Onsager's bound for 150 line charges in a round harmonic trap

150 classical line charges (or point vortices) move in a plane, each of charge q = 1. A pair at distance r has the energy −qq′ ln r, and the trap gives each particle ρ²/2, where ρ is its distance from the centre. Enclose the lowest energy E₀.

Bounds are rounded outwards (lower ones down, upper ones up). Gaps come from the printed bounds.

Onsager's idea is to smear each charge over a disc of radius a. By Newton's theorem that can only lower the repulsions, and it adds the self-energy q²(1/8 − ½ ln a). The result is a charged fluid, whose energy is convex in its density, so it can't lie below the fluid's equilibrium.

The fluid. A layer that encloses the charge y balances at ρ² = y, and adds (y/2)(1 − ln y) per unit charge, whose integral is y²(3/8 − ¼ ln y). Here y runs from 0 to 150, so ρ runs from 0 to 12.2474 and the energy is −19747.324.

Smearing also raises a particle's trap energy by (1/4)qa². The two costs are least at a² = q, when the disc has the fluid's density, and then total q²(3/8 − ½ ln a). So a = 1, and with the unrounded a each particle costs 0.375. Subtracting 56.250 gives E₀ ≥ −19803.574.

The best of 165 numerical descents gives −19803.574 ≤ E₀ ≤ −19803.053. Its particles lie at these ρ:
fluid | crystal | 2a | median distance to the nearest particle
0.00–12.25 | 150 at 0.89–11.51 | 2.00 | 1.79

Overlapping discs account for 15.0% of the gap (uncertified, from unrounded values): 309 pairs within 2.00, the closest at 1.69. The rest is the smeared crystal's energy above the fluid's. Relative to Σq² = 150, the gap is 0.35%. Other shapes, each at its best size, do no better:
smearing | lower bound | gap
hollow rings | −19810.82 | 5.2%
Gaussian clouds | −19806.47 | 2.3%